# Turning a rounded numerical certificate into a proof: one C–S σ bond and one lone pair of sulfine

Sulfine (CH₂OS, SMILES C=S=O). Bond lengths in Å: C–S 1.63. We keep 4 electrons in 3 localized RHF/cc-pVDZ orbitals, and freeze the other 28. Filled in the mean field: 1 = p(O), 2 = σ(C–S). Empty: 3 = σ*(C–S).

H = Σ h_pq E_pq + ½ Σ (pq|rs) (E_pq E_rs − δ_qr E_ps), where E_pq = a†_p↑ a_q↑ + a†_p↓ a_q↓. It is defined by these rounded integrals, in units of 5 millihartree, with h_pq = h_qp and (pq|rs) = (qp|rs) = (rs|pq). Any others are zero.
h11 = −353, h22 = −430, h33 = −226, h12 = −11, h13 = −4, h23 = 8
(11|11) = 143, (11|22) = 56, (11|33) = 63, (22|22) = 140, (22|33) = 112, (33|33) = 102
(12|12) = 1, (13|13) = 6, (23|23) = 24
(11|12) = 3, (11|13) = 17, (11|23) = −7, (22|12) = −5, (22|13) = −9, (22|23) = 8, (33|12) = −3, (33|13) = −6, (33|23) = 7
(12|13) = 1, (12|23) = −4, (13|23) = −2

Proved bounds are rounded outwards, and the gaps between them come from the printed numbers. Means, estimates and other approximate numbers below are rounded one at a time, so a list of them can miss its exact total in the last digit, and one that shows as zero may just be small.

Let E be the lowest energy of 4 electrons with total spin 0. A numerical solver can find a sum of squares that nearly equals H − L, but its output is inexact, so it proves nothing as it stands. The aim is to repair it while giving up as little of L as possible. We keep very few digits here, so that the cost of each step shows.

## A trial state

H is small enough to diagonalize numerically, so we use the ground state and its energy to choose a short trial state, allowing up to nine configurations and 30 determinants in all. For an upper bound, mix these configurations, where |↑↓2⟩ means a†_1↑ a†_2↓ a†_3↑ a†_3↓ acting on the vacuum, and so on:
φ1 = |220⟩
φ2 = |202⟩
φ3 = |022⟩
φ4 = |↑↓2⟩ − |↓↑2⟩
The determinant |220⟩ has the energy −2·353 − 2·430 + 143 + 140 + 4·56 − 2·1 = −1061. By the Slater–Condon rules, the lower triangle of ⟨φi|H + 1061|φj⟩ is
φ1: 0
φ2: 24, 388
φ3: 6, 1, 391
φ4: 4, −24, −40, 610
Take ψ = 100 φ1 − 6 φ2 − 2 φ3 − φ4. Then ⟨ψ|H + 1061|ψ⟩ = −16282 and ⟨ψ|ψ⟩ = 10042, so E ≤ −1061 − 16282/10042 ≤ −1062.62.

## The solver's answer

Let e_pqrs = E_pq E_rs − δ_qr E_ps, n_p = E_pp and T_pq = E_pq + E_qp, with numbers in place of subscripts, as in e1123, let N count the electrons, and let S² be the square of their total spin. P_pp = a_p↓ a_p↑ and P_pq = a_q↓ a_p↑ + a_p↓ a_q↑ remove singlet pairs. R_pq = (√2 a_q↑ a_p↑, a_q↓ a_p↑ + a_q↑ a_p↓, √2 a_q↓ a_p↓) removes a triplet pair. S_pq = ½ a_p† σ a_q, with σ the Pauli matrices, is a spin vector. Products of vectors are summed over their components. We give the solver a small penalty, refined over three runs, that favours using fewer operators. The solver says that H − L ≈ Σ G_XY X†Y + Z, with L = −1062.65, where
Z = (N − 4)(−185.9 + 1.9 n1 + 90.5 n2 + 73.1 n3 − 2.9 T12 − 5.9 T13 − 0.2 T23) + 29.9 S²
vanishes on the states in question. G should be positive semidefinite, which would make the first part a sum of squares. It has these blocks, shown by their lower triangles.

Block 1:
P11†: 183.5
P22†: 28.3, 4.4
P33†: 4.9, 0.8, 0.1
P12†: 5.6, 0.9, 0.1, 0.2
P13†: 22.2, 3.4, 0.6, 0.7, 2.7
P23†: 1.4, 0.2, 0, 0, 0.2, 0

Block 2:
R12†: 0
R13†: 0.1, 0.3
R23†: 0.5, 2.6, 20.5

Block 3:
n1: 0.5
E12: −3.1, 38.9
E13: 0.5, 1.9, 33.4
E21: 0.8, −7.8, 0, 1.6
n2: −0.5, 3.1, −0.7, −0.8, 0.6
E23: −5.5, 5.8, 0.4, −3.9, 6, 102.7
E31: 0.1, 0, 0.6, 0, −0.1, −1, 0
E32: −0.4, 0.5, −0.3, −0.3, 0.4, 6.4, −0.1, 0.4
n3: 0, −2.9, −0.7, 0.5, 0, 3.8, −0.1, 0.2, 0.4

Block 4:
S11: 0.3
S12: −2.9, 40.1
S13: −0.2, 2.5, 0.2
S21: −0.5, 7.8, 0.5, 1.5
S22: −0.6, 5.9, 0.4, 1.1, 1.1
S23: 2, 17.5, 1.1, 4.5, −2.2, 113.8
S31: 0, 0.1, 0, 0, 0, 1.1, 0
S32: −0.1, −0.9, −0.1, −0.2, 0.2, −7, −0.1, 0.4
S33: −0.1, −0.4, 0, −0.1, 0.1, −4.4, 0, 0.3, 0.2

## What is wrong with it

First, the identity isn't exact. To find the error ε = H − L − Z − Σ G X†Y, put everything in normal order, using
P_pr†P_qs = e_pqrs + e_psrq, halved for each P with two equal indices
R_pr†R_qs = e_pqrs − e_psrq
E_qp†E_rs = e_pqrs + δ_qr E_ps
S_qp†S_rs = ¾ δ_qr E_ps − ¼ e_pqrs − ½ e_psrq
The adjoints of P and R give the same two-electron terms, along with one-electron terms and constants from their commutators. An operator and its adjoint have the same mean in a real state, so we count them together. For example, here are a few coefficients in H, less those in Z and in each block that has them:
e1123: −14 + 0.4 − 1.4 − 0.2 + 11.8 + 3.45 = 0.05
e1233: −6 + 5.8 − 0.4 − 5.2 + 4.8 + 0.75 = −0.25
e2222: 70 − 68.075 − 2.2 − 0.6 + 0.825 = −0.05
e2332: 24 + 29.9 + 20.5 − 103.1 + 28.65 = −0.05
e3333: 51 − 50.675 − 0.05 − 0.4 + 0.15 = 0.025
Altogether,
ε = 0.45 + 0.025 E11 + 0.45 E12 − 0.25 E13 − 0.025 E22 + 0.1 E23 − 0.175 E33 + 0.1 e1112 − 0.1 e1113 − 0.15 e1122 + 0.05 e1123 + 0.1 e1213 − 0.1 e1222 + 0.15 e1231 + 0.15 e1232 − 0.25 e1233 − 0.1 e1313 + 0.2 e1322 − 0.1 e1323 + 0.05 e1331 + 0.2 e1332 + 0.2 e1333 − 0.05 e2222 + 0.2 e2223 − 0.1 e2323 − 0.05 e2332 + 0.25 e2333 + 0.025 e3333

Second, an optimal G has eigenvalues at zero, and rounding pushes some of them below it. The blocks' lowest eigenvalues, rounded down and checked exactly, are −0.117, −0.059, −0.115 and −0.125.

## The crudest repair

The mean of each E is at most 2 in size, and that of each e at most 4. Adding up the sizes of the coefficients gives ε ≥ 0.45 − 2·1.025 − 4·2.675 = −12.3. A block whose lowest eigenvalue is −η is at least −η Σ X†X, and each X†X is at most its largest eigenvalue:
block 1: Σ X†X ≤ 1 + 1 + 1 + 2 + 2 + 2 = 9
block 2: Σ X†X ≤ 6 + 6 + 6 = 18
block 3: Σ X†X ≤ 4 + 2 + 2 + 2 + 4 + 2 + 2 + 2 + 4 = 24
block 4: Σ X†X ≤ 0.75 + 1.5 + 1.5 + 1.5 + 0.75 + 1.5 + 1.5 + 1.5 + 0.75 = 11.25
So E ≥ −1062.65 − 12.3 − 9·0.117 − 18·0.059 − 24·0.115 − 11.25·0.125 = −1081.23125.

## Using the number of pairs

That allows every term of ε to be as bad as the limits of 2 and 4 permit, all at once, although its mean in ψ is only about −0.23. A better way is to treat ε like a Hamiltonian. For a fixed number of particles it is a constant plus a sum over pairs, with its one-particle part shared among each particle's partners. So it is at least that constant, plus the number of singlet pairs times the lowest singlet eigenvalue of that two-particle matrix, and the same for triplets. Here the electrons form 3 singlet and 3 triplet pairs, and the 2 holes 1 and 0. With the eigenvalues rounded down,
by electrons, ε ≥ 0.45 − 3·0.45 − 3·0.253 = −1.659
by holes, ε ≥ −0.55 + 0.088 = −0.462

The same method applies to the sum of the terms −η Σ X†X, whose mean in ψ is about −1.87. By electrons, it is at least −2.115 − 3·0.224 + 3·0.227 = −2.106. By holes, it is at least −1.38 − 0.609 = −1.989. So E ≥ −1062.65 − 0.462 − 1.989 = −1065.101.

## Letting the pair blocks absorb the errors

An error only matters in the directions where G is nearly zero. Elsewhere G can absorb it for nothing. The blocks of P and R are themselves a two-particle matrix for electrons, and those of their adjoints are one for holes. So add ε, and the terms −η Σ X†X of all the other blocks, to one of these before taking its lowest eigenvalues.
With blocks 1 and 2, by holes, the sum is at least −1.93 − 0.371 = −2.301.
So E ≥ −1062.65 − 2.301 = −1064.951.

## Raising only the cheap diagonal entries

Adding η to every diagonal entry of a block costs η times the mean of Σ X†X. It may be cheaper to raise only the entries that its negative directions need, and among those to prefer an X†X with a small mean in ψ.
In block 3 the means are about 4.00, 0.00, 0.00, 0.01, 3.99, 0.01, 1.99, 1.99 and 0.02. Adding 0.11 for n1, 0.37 for E21, 0.04 for n2, 0.12 for E31, 0.04 for E32 and 0.16 for n3 makes it positive.
In block 4 the means are about 0.00, 0.00, 0.00, 0.01, 0.00, 0.01, 1.49, 1.49 and 0.00. Adding 0.06 for S11, 0.17 for S13, 0.07 for S21, 0.3 for S22, 0.06 for S31, 0.11 for S32 and 0.27 for S33 makes it positive.
With these in place of the terms in η, the sum by holes is at least −1.79 − 0.371 = −2.161. So E ≥ −1062.65 − 2.161 = −1064.811.

## Writing out the squares instead

Another way to make a block positive is to write it as explicit squares. Complete the square on its largest diagonal entry, round the coefficients, and repeat until only rounding errors are left. Squares are positive however they are rounded, and what is left of the block joins ε.
block 3: 103|E23 − 0.05 n1 + 0.06 E12 − 0.04 E21 + 0.06 n2 − 0.01 E31 + 0.06 E32 + 0.04 n3|² + 38.5|E12 − 0.07 n1 + 0.05 E13 − 0.2 E21 + 0.07 n2 − 0.08 n3|² + 33.3|E13 + 0.02 n1 + 0.01 E21 − 0.03 n2 + 0.02 E31 − 0.01 E32 − 0.02 n3|²
block 4: 114|S23 + 0.02 S11 + 0.15 S12 + 0.01 S13 + 0.04 S21 − 0.02 S22 + 0.01 S31 − 0.06 S32 − 0.04 S33|² + 37.5|S12 − 0.09 S11 + 0.06 S13 + 0.19 S21 + 0.17 S22 + 0.01 S33|²
With no terms in η, the sum by holes is then at least −0.68548 − 2.933 = −3.61848. So E ≥ −1062.65 − 3.61848 = −1066.26848.

## What each repair costs

| repair | loss from L, in millihartree |
| --- | --- |
| adding up the sizes | 92.9 |
| counting pairs | 12.3 |
| absorbing the errors | 11.5 |
| raising only the cheap entries | 10.8 |
| writing out the squares | 18.1 |

## Result

So, rounding outwards, −1064.82 ≤ E ≤ −1062.62 is proved for this Hamiltonian. The window is 2.20 wide (about 11 millihartree). Diagonalizing in floating point gives E ≈ −1062.65, which isn't part of the proof.

# The same method for one S–O π bond and one lone pair of sulfine with its C–S bond stretched to 2.85 Å

Sulfine (CH₂OS, SMILES C=S=O), with its C–S bond stretched from 1.63 to 2.85 Å. Bond lengths in Å: S–O 1.46. We keep 4 electrons in 3 localized RHF/cc-pVDZ orbitals, and freeze the other 28. Filled in the mean field: 1 = π(S–O), 2 = sp(C). Empty: 3 = π*(S–O).

H = Σ h_pq E_pq + ½ Σ (pq|rs) (E_pq E_rs − δ_qr E_ps), where E_pq = a†_p↑ a_q↑ + a†_p↓ a_q↓. It is defined by these rounded integrals, in units of 5 millihartree, with h_pq = h_qp and (pq|rs) = (qp|rs) = (rs|pq). Any others are zero.
h11 = −288, h22 = −290, h33 = −229, h12 = −5, h13 = 10, h23 = 2
(11|11) = 109, (11|22) = 39, (11|33) = 91, (22|22) = 121, (22|33) = 48, (33|33) = 89
(12|12) = 1, (13|13) = 28, (23|23) = 6
(11|12) = −4, (11|13) = −22, (11|23) = 10, (22|12) = 1, (22|13) = 6, (22|23) = −16, (33|12) = −1, (33|13) = −5, (33|23) = 8
(12|13) = 5, (13|23) = −1

Let E be the lowest energy of 4 electrons with total spin 0.

## A trial state

H is small enough to diagonalize numerically, so we use the ground state and its energy to choose a short trial state, allowing up to nine configurations and 30 determinants in all. For an upper bound, mix these configurations, where |↑2↓⟩ means a†_1↑ a†_2↑ a†_2↓ a†_3↓ acting on the vacuum, and so on:
φ1 = |220⟩
φ2 = |022⟩
φ3 = |↑2↓⟩ − |↓2↑⟩
φ4 = |2↑↓⟩ − |2↓↑⟩
φ5 = |↑↓2⟩ − |↓↑2⟩
φ6 = |202⟩
The determinant |220⟩ has the energy −2·288 − 2·290 + 109 + 121 + 4·39 − 2·1 = −772. By the Slater–Condon rules, the lower triangle of ⟨φi|H + 772|φj⟩ is
φ1: 0
φ2: 28, 124
φ3: 0, 34, 164
φ4: 2, −10, 14, 142
φ5: 2, −10, 12, 22, 218
φ6: 6, 1, 0, 50, −20, 244
Take ψ = 50 φ1 − 11 φ2 + 2 φ3 − φ4 − φ5 − φ6. Then ⟨ψ|H + 772|ψ⟩ = −17450 and ⟨ψ|ψ⟩ = 2634, so E ≤ −772 − 17450/2634 ≤ −778.62.

## The solver's answer

The solver says that H − L ≈ Σ G_XY X†Y + Z, with L = −778.64, where
Z = (N − 4)(−162.7 + 65.8 n1 + 2 n2 + 44.7 n3 + 1.2 T12 − 5.1 T13 + 7.9 T23)
vanishes on the states in question. G should be positive semidefinite, which would make the first part a sum of squares. It has these blocks, shown by their lower triangles.

Block 1:
P11†: 0.7
P22†: 9, 116.9
P33†: 0.4, 5.6, 0.3
P12†: −0.1, −1.2, −0.1, 0
P13†: 0, −0.4, 0, 0, 0
P23†: −1.8, −23.9, −1.1, 0.3, 0.1, 4.9

Block 2:
n1: 0.3
E12: −0.1, 0.1
E13: −3.2, 0.7, 35.8
E21: −0.1, −0.8, 8.7, 14.2
n2: −0.2, 0.1, 1.5, −0.4, 0.1
E23: −0.5, 0.5, 2.1, −5.2, 0.5, 2.8
E31: −0.7, 0.2, 8, 1.9, 0.4, 0.5, 1.8
E32: 0.1, 0, −0.8, −0.3, 0, 0, −0.2, 0
n3: 0, 0, −0.7, −0.4, 0, 0.1, −0.1, 0, 0

Block 3:
S11: 16
S12: −0.7, 0.4
S13: 21.8, −1.4, 38
S21: 7.2, 4.3, 2.5, 58
S22: −1.3, 0, −1.8, −1.8, 0.1
S23: −3.7, −1.1, 1, −17.2, 0.6, 7.4
S31: −4.5, 0.1, −7.7, −2.1, 0.4, 0.2, 1.6
S32: 0.5, 0, 0.7, 0.8, −0.1, −0.2, −0.2, 0
S33: −0.3, 0.4, −1.3, 5.1, −0.1, −1.5, 0.1, 0, 0.5

## What is wrong with it

First, the identity isn't exact.
For example, here are a few coefficients in H, less those in Z and in each block that has them:
e1111: 54.5 − 65.8 − 0.35 − 0.3 + 12 = 0.05
e1222: 2 − 2.4 + 2.4 + 0.6 − 2.7 = −0.1
e1233: −2 − 2.4 − 0.2 + 0.8 + 3.55 = −0.25
e2222: 60.5 − 2 − 58.45 − 0.1 + 0.075 = 0.025
e2333: 16 − 15.8 + 2.2 − 0.2 − 2.25 = −0.05
Altogether,
ε = 0.14 − 0.2 E11 + 0.25 E12 − 0.05 E13 − 0.075 E22 + 0.2 E23 − 0.025 E33 + 0.05 e1111 − 0.05 e1112 − 0.05 e1113 + 0.15 e1122 − 0.1 e1123 + 0.15 e1133 + 0.05 e1212 − 0.3 e1213 − 0.1 e1222 − 0.2 e1223 − 0.15 e1231 − 0.05 e1232 − 0.25 e1233 + 0.05 e1313 − 0.1 e1322 + 0.15 e1323 − 0.1 e1332 + 0.025 e2222 − 0.25 e2223 + 0.05 e2233 + 0.1 e2323 + 0.05 e2332 − 0.05 e2333 + 0.025 e3333

Second, an optimal G has eigenvalues at zero, and rounding pushes some of them below it. The blocks' lowest eigenvalues, rounded down and checked exactly, are −0.103, −0.128 and −0.132.

## The crudest repair

Adding up the sizes of the coefficients gives ε ≥ 0.14 − 2·0.8 − 4·2.6 = −11.86. A block whose lowest eigenvalue is −η is at least −η Σ X†X, and each X†X is at most its largest eigenvalue:
block 1: Σ X†X ≤ 1 + 1 + 1 + 2 + 2 + 2 = 9
block 2: Σ X†X ≤ 4 + 2 + 2 + 2 + 4 + 2 + 2 + 2 + 4 = 24
block 3: Σ X†X ≤ 0.75 + 1.5 + 1.5 + 1.5 + 0.75 + 1.5 + 1.5 + 1.5 + 0.75 = 11.25
So E ≥ −778.64 − 11.86 − 9·0.103 − 24·0.128 − 11.25·0.132 = −795.984.

## Using the number of pairs

That allows every term of ε to be as bad as the limits of 2 and 4 permit, all at once, although its mean in ψ is only about 0.31. A better way is to treat ε like a Hamiltonian. Here the electrons form 3 singlet and 3 triplet pairs, and the 2 holes 1 and 0. With the eigenvalues rounded down,
by electrons, ε ≥ 0.14 − 3·0.335 − 3·0.051 = −1.018
by holes, ε ≥ 1.04 − 1.057 = −0.017

The same method applies to the sum of the terms −η Σ X†X, whose mean in ψ is about −2.04. By electrons, it is at least −0.927 − 3·0.512 + 3·0.074 = −2.241. By holes, it is at least −1.536 − 0.602 = −2.138. So E ≥ −778.64 − 0.017 − 2.138 = −780.795.

## Letting the pair blocks absorb the errors

The blocks of P and R are themselves a two-particle matrix for electrons, and those of their adjoints are one for holes. So add ε, and the terms −η Σ X†X of all the other blocks, to one of these before taking its lowest eigenvalues.
With block 1, by holes, the sum is at least −0.496 − 1.457 = −1.953.
So E ≥ −778.64 − 1.953 = −780.593.

## Raising only the cheap diagonal entries

In block 2 the means are about 3.80, 0.10, 0.10, 0.00, 3.99, 0.00, 1.91, 1.90 and 0.19. Adding 0.1 for n1, 0.03 for E12, 0.1 for n2, 0.35 for E23, 0.16 for E31, 0.13 for E32 and 0.26 for n3 makes it positive.
In block 3 the means are about 0.00, 0.07, 0.07, 0.00, 0.00, 0.00, 1.42, 1.43 and 0.00. Adding 0.21 for S12, 0.09 for S13, 0.22 for S22, 0.06 for S23, 0.07 for S31, 0.11 for S32 and 0.3 for S33 makes it positive.
With these in place of the terms in η, the sum by holes is at least −0.8 − 1.252 = −2.052. So E ≥ −778.64 − 2.052 = −780.692.

## Writing out the squares instead

block 2: 35.8|E13 − 0.09 n1 + 0.02 E12 + 0.24 E21 + 0.04 n2 + 0.06 E23 + 0.22 E31 − 0.02 E32 − 0.02 n3|² + 12.1|E21 + 0.06 n1 − 0.08 E12 − 0.06 n2 − 0.47 E23 − 0.01 E32 − 0.02 n3|²
block 3: 58|S21 + 0.12 S11 + 0.07 S12 + 0.04 S13 − 0.03 S22 − 0.3 S23 − 0.04 S31 + 0.01 S32 + 0.09 S33|² + 37.9|S13 + 0.57 S11 − 0.04 S12 − 0.05 S22 + 0.04 S23 − 0.2 S31 + 0.02 S32 − 0.04 S33|² + 2.85|S11 − 0.11 S12 − 0.87 S23 + 0.03 S31 − 0.02 S33|²
With no terms in η, the sum by holes is then at least 0.31896 − 0.751 = −0.43204. So E ≥ −778.64 − 0.43204 = −779.07204.

## What each repair costs

| repair | loss from L, in millihartree |
| --- | --- |
| adding up the sizes | 86.7 |
| counting pairs | 10.8 |
| absorbing the errors | 9.77 |
| raising only the cheap entries | 10.3 |
| writing out the squares | 2.16 |

## Result

So, rounding outwards, −779.08 ≤ E ≤ −778.62 is proved for this Hamiltonian. The window is 0.46 wide (about 2.3 millihartree). Diagonalizing in floating point gives E ≈ −778.64, which isn't part of the proof.